Jaynes–Cummings–Hubbard model on the body-centred tetragonal lattice at filling 1

Each site of the infinite body-centred tetragonal lattice (square layers, each site above the centre of a square) holds any number of photons a, and one two-level atom with lowering operator σ, so that n = a†a + σ†σ counts excitations. A site has 4 in-plane bonds and 8 interlayer bonds.
H = −Σ_in-plane K_ij − ½ Σ_interlayer K_ij + Σ u_i, with K_ij = a_i†a_j + h.c. and u = −30(a†σ + σ†a).
Bound e, the lowest energy per site at mean density ⟨n⟩ = 1.

Bounds and percentage ranges are rounded outwards (lower ends down, upper ends up). Gaps and other percentages come from the printed numbers.

Anderson's bound writes H as a sum of overlapping cluster Hamiltonians h, each at least its lowest level. A chemical potential handles the density: replacing u by v = u + 23n shifts e by 23. Each h conserves N = Σ n, so small N can be diagonalized (levels at or near the minimum are rounded down, to certified floors). For the tail of large N, h is bounded by a sum of one-site floors, since ±K_ij ≤ n_i + n_j, and a tangent to the lower polariton, −30√n, gives u ≥ −45/2 − 10n.
An in-plane bond has h = −K₁₂ + (1/8)(v₁ + v₂). On |σ, σ⟩, |a, σ⟩, |a, a⟩, |aσ, 0⟩, |a², 0⟩ (symmetrized) it is [23/4, −(15/4)√2, 0, 0, 0; −(15/4)√2, 23/4, −(15/4)√2, −1, 0; 0, −(15/4)√2, 23/4, 0, −2; 0, −1, 0, 23/4, −(15/4)√2; 0, 0, −2, −(15/4)√2, 23/4]. For N = 0…5 the lowest levels are 0, −1.408, −2.3098, −2.215, −1.812, −1.222. For whole n the floor is 0.625n − 2.8125 ≥ 0.6n − 2.8125 on each end, so h ≥ 0.6N − 5.625, which is at least −2.025 from N = 6 on.
An interlayer bond has 1/2 times the h of an in-plane bond.
So e ≥ −23 + 2 × (−2.3098) + 4 × (−1.1549) ≥ −32.240.

Trial states bound e from above. The best Gutzwiller product of one-site states that was found has probabilities P(0), P(1), … ≈ 0.143, 0.724, 0.125, 0.008, <0.001, … with |⟨a⟩| = 0.66 and |⟨σ⟩| = 0.39. From its unrounded amplitudes, on-site energy −27.399 and hopping −3.45 give e ≤ −30.849. Products of clusters of 2 sites, holding 1/4 of the in-plane bonds, give −30.858. Those of 3 sites, holding 1/3 of the in-plane bonds, give −30.861.

In the table, a cluster's bonds first have equal weights within a class, each with its share of its ends. Then each u, n and bond gets its own weight. The chemical potential is optimized for every entry. Sectors up to the listed N are certified one by one, on symmetric states, which hold the lowest level by Perron–Frobenius. A 4-clique is four mutually bonded sites. An asterisk means that the tail's floor is reached, so a higher N could do better. Gaps from the reweighted bounds to −30.861 are relative to T = 3.44, the size of the hopping energy in the cluster product.
clusters | sites | N ≤ | states in the largest sector | e ≥ (equal) | e ≥ (reweighted) | gap | seconds
bonds | 2, 2 | 18 | 37 | −32.239 | −32.239 | 40% | 0.1
pairs of adjacent bonds of one class | 3, 3 | 10 | 211 | −31.821 | −31.777* | 27% | 0.5
triangles | 3 | 10 | 211 | −31.778 | −31.769 | 26% | 0.3
4-cliques | 4 | 12 | 666 | −31.552 | −31.552 | 20% | 0.3

At the optimum the 4-site cluster has N = 4, and P(n) ≈ 0.103, 0.797, 0.097, 0.003, <0.001, …, against 0.142, 0.726, 0.124, 0.008, <0.001, … in the cluster product. Thus −31.552 ≤ e ≤ −30.861, and the Gutzwiller bound is too high by 0.34% to 21% of T.

With the hopping scaled by s, using reweighted 4-cliques:
s | e ≥ | Gutzwiller e ≤
1/4 | −30.071 | −30.000
1/2 | −30.320 | −30.000
3/4 | −30.808 | −30.157
5/4 | −32.509 | −31.823
3/2 | −33.619 | −32.956
2 | −36.125 | −35.507
As e is concave in s, the true hopping energy at s = 1 is at least (−36.125 + 30.861)/1 = −5.264 and at most (−30.861 + 30.32)/0.5 = −1.082.